Do 6fσ and 6gσ cross in FeH²⁶⁺?

An electron in ℝ³ has H = −½Δ − 26/r_A − 1/r_B in atomic units, with A and B fixed R apart. In ξ = (r_A+r_B)/R and η = (r_B−r_A)/R, the level 6fσ has axial angular momentum m = 0, 2 nodes in ξ and 3 nodes in η, and 6gσ has m = 0, one node in ξ and 4 nodes in η (the names are those of the united atom). Are their energies E(R) ever equal?

Bounds are rounded outwards (lower ones down, upper ones up). The column "apart by at least" and the percentage come from the printed bounds.

6fσ starts from charge 27's 6f as −81/8 − (39/70)R². 3sσ, 4pσ, 5dσ and 6fσ never cross, so at large R they end at −338/9 (n = 3 on A), −169/8 (n = 4 on A), −338/25 (n = 5 on A) and −169/18 (n = 6 on A), 6fσ with parabolic numbers n₁ = 2, n₂ = 3. There it is about −169/18 − 1/R − 9/(26R²).
6gσ starts from charge 27's 6g as −81/8 − (39/154)R². 2sσ, 3pσ, 4dσ, 5fσ and 6gσ never cross, so at large R they end at −169/2 (n = 2 on A), −338/9 (n = 3 on A), −169/8 (n = 4 on A), −338/25 (n = 5 on A) and −169/18 (n = 6 on A), 6gσ with parabolic numbers n₁ = 1, n₂ = 4. There it is about −169/18 − 1/R − 27/(26R²).
These series put 6fσ lower at small R and 6gσ lower at large R.

With E = −2p²/R², 2r_Ar_B(H−E) is the sum of X = −∂(ξ²−1)∂ + p²(ξ²−1) − 27Rξ on ξ > 1 and Y = −∂(1−η²)∂ + p²(1−η²) − 25Rη on |η| < 1. 6fσ pairs X's third eigenvalue α with Y's fourth β, and 6gσ the second with the fifth. As α + β grows with p and vanishes at the level, a level is above a trial energy exactly when its α + β > 0 there. On Laguerre and Legendre series, X and Y are diagonal plus a sum of squares. Dropping the squares beyond a cut gives exact floors under α and β, and zeroing the coefficients beyond it gives ceilings.
At R = 0.6 and p = 1.36, 6fσ has α ≤ −15.7 and β ≤ 15.6, so α + β ≤ −0.1; 6gσ has α ≥ −22.35 and β ≥ 22.42, so α + β ≥ 0.07. So 6fσ < −2(1.36/0.6)² < 6gσ.
At R = 1 and p = 2.27, 6fσ has α ≥ −19.6 and β ≥ 19.8, so α + β ≥ 0.2; 6gσ has α ≤ −27.2 and β ≤ 26.9, so α + β ≤ −0.3. So 6gσ < −2(2.27/1)² < 6fσ.
Hence they cross between 0.6 and 1. At 1, cuts at N Laguerre and L Legendre terms give:
N | L | 6gσ | 6fσ | apart by at least | time
4 | 6 | [−15.7, −9.0] | [−11.6, −9.0] | overlap | 6 ms
4 | 8 | [−10.99, −10.31] | [−10.44, −9.77] | overlap | 6 ms
5 | 10 | [−10.512, −10.503] | [−10.198, −10.180] | 0.305 | 6 ms
6 | 12 | [−10.506, −10.505] | [−10.191, −10.190] | 0.314 | 6 ms

Bisecting [0.6, 1], with cuts that enclose each level to 1/30 of their difference before rounding:
R | 6fσ | 6gσ | lower | N, L (each the larger of the two levels')
0.8 | [−10.304, −10.303] | [−10.374, −10.372] | 6gσ | 6, 10
0.7 | [−10.349, −10.347] | [−10.301, −10.300] | 6fσ | 6, 10
0.75 | [−10.3287, −10.3285] | [−10.3356, −10.3355] | 6gσ | 6, 11
0.72 | [−10.341, −10.340] | [−10.315, −10.314] | 6fσ | 6, 10
0.74 | [−10.3331, −10.3329] | [−10.3284, −10.3283] | 6fσ | 6, 11
0.745 | [−10.3309, −10.3308] | [−10.3320, −10.3319] | 6gσ | 6, 11
0.742 | [−10.3322, −10.3320] | [−10.3298, −10.3297] | 6fσ | 6, 11
0.744 | [−10.331241, −10.331240] | [−10.331211, −10.331210] | 6fσ | 7, 12
A crossing lies in [0.744, 0.745], a range of 0.13%. The product RE falls as R grows, by the virial theorem, so the energy there is between 0.745×(−10.331)/0.744 ≥ −10.345 and 0.744×(−10.331)/0.745 ≤ −10.317, using long cuts for 6fσ's floor at 0.745 and its ceiling at 0.744.

There, uncertified, 6fσ has kinetic energy 10.01, ⟨ξ⟩ = 2.22 and ⟨η⟩ = −0.29 in its eigenfunctions of X and Y, and 6gσ has 10.87, 2.48 and −0.28, so the slopes differ by 0.86/0.744 ≈ 1.2. Both have m = 0, yet the non-crossing rule fails, because α is a further conserved quantity: about −17.2 for 6fσ and −23.8 for 6gσ.

Since RE falls, on a stretch [x, y] the difference 6fσ − 6gσ is at least (y × 6fσ's floor at y − x × 6gσ's ceiling at x)/y:
on [1.959, 2], (1.959×10.12 − 2×9.88)/2 ≥ 0.0325;
on [1.917, 1.959], (1.917×10.14 − 1.959×9.88)/1.959 ≥ 0.0426;
on [1.875, 1.917], (1.875×10.16 − 1.917×9.89)/1.917 ≥ 0.0474;
on [1.832, 1.875], (1.832×10.18 − 1.875×9.9)/1.875 ≥ 0.0465;
on [1.788, 1.832], (1.788×10.21 − 1.832×9.91)/1.832 ≥ 0.0547;
on [1.743, 1.788], (1.743×10.23 − 1.788×9.92)/1.788 ≥ 0.0525;
on [1.698, 1.743], (1.698×10.25 − 1.743×9.93)/1.743 ≥ 0.0553;
on [1, 1.024], (1×10.5 − 1.024×10.18)/1.024 ≥ 0.0739.
With 16 more such stretches, not shown, that excludes a crossing from 1 to 2.